A one-dimensional cluster A₂B with contact forces

The real line holds two bosons A of mass 5 and one particle B of mass 2. H = Σpᵢ²/2mᵢ + Σgᵢⱼδ(xᵢ − xⱼ) over three pairs (ħ = 1), where g(AA) = −4 and g(AB) = −1. Is A₂B stable, and where is the bottom E of its spectrum?

Decimal bounds, including those on the margin of stability, are rounded outwards (lower ones down, upper ones up). Percentages come from the printed bounds.

A pair of reduced mass μ has the cusp exp(−κ|x|), with κ = −μg: κ(AA) = 4 × 5/2 = 10 and κ(AB) = 1 × 10/7 = 10/7. So A₂ is bound at −½ × 10 × 4 = −20 and AB is bound at −½ × 10/7 × 1 = −5/7.

Hall–Post: the internal kinetic energy is the sum of the pairs' relative ones with weights (mᵢ + mⱼ)/12, and each weight divides that pair's energy. That gives E ≥ −20/(5/6) − 2 × (5/7)/(7/12) = −1296/49 ≥ −26.4490.

Barta: E is at least the least Hψ/ψ of any positive ψ. The product ψ of the three cusps cancels every δ, and decays in each gap at the rate a = Σκ of the pairs spanning it. With vᵢ = −∂ᵢ ln ψ/mᵢ, the two orderings up to reflection have
ordering | a | v | Hψ/ψ = −Σ½mv² | probability
AAB | 80/7, 20/7 | −16/7, 12/7, 10/7 | −640/49 − 360/49 − 100/49 = −1100/49 | 8/9
ABA | 80/7, 80/7 | −16/7, 0, 16/7 | −640/49 − 640/49 = −1280/49 | 1/9
The least value, in ABA, proves E ≥ −1280/49 ≥ −26.1225. The probabilities go as 1/Πa, halved for ABA with no separate mirror image, and averaging gives E ≤ −160/7 ≤ −22.8571.

The v need not be a gradient. Squaring ∂ᵢ + mᵢvᵢ proves E ≥ −max Σ½mv² whenever the separation speeds of two neighbours, before and after their exchange, add up to at least −2g: 8 for AA and 2 for AB. The optimum rounds to this, with v reversed and negated in mirror images.
ordering | v | Σ½mv²
AAB | −2.31, 1.69, 1.55 | 22.883
ABA | −2.14, 0, 2.14 | 22.898
In AAB, for instance, AA has 2 × 4 = 8 and AB has −0.14 + 2.14 = 2 with ABA. Hence E ≥ −22.898.

For an upper bound, let the rate in a gap depend freely on the two groups that it separates: a = 11.4 for A–AB and 3.1 for B–A₂.
ordering | probability | v | Σ½mv² | contacts Σga
AAB | 0.8803 | −2.28, 1.66, 1.55 | 22.29 | −45.6 − 3.1 = −48.7
ABA | 0.1197 | −2.28, 0, 2.28 | 25.99 | −11.4 − 11.4 = −22.8
The unrounded entries give E ≤ −22.8691, and sums of 3, 8 and 24 such functions, with identical particles told apart and then symmetrized, give −22.8727, −22.8748 and −22.8753 (0.29 s).

Against E ≤ −22.8753, relative gaps are 16% for Hall–Post, 14% for Barta and 0.042% for the unrounded v, whose bound is −22.8849 (4 ms). Uncertified, the optimum's multipliers (and the trial state) give probability 0.873 (0.879) to AAB and 0.127 (0.121) to ABA, while ⟨δ⟩ is 10.09 (10.09) for AA and 2.71 (2.70) for AB.

Thresholds are −20 for B + A₂ and −5/7 for A + AB. So A₂B is stable, by at least 2.8753 and at most 2.8849, against B + A₂.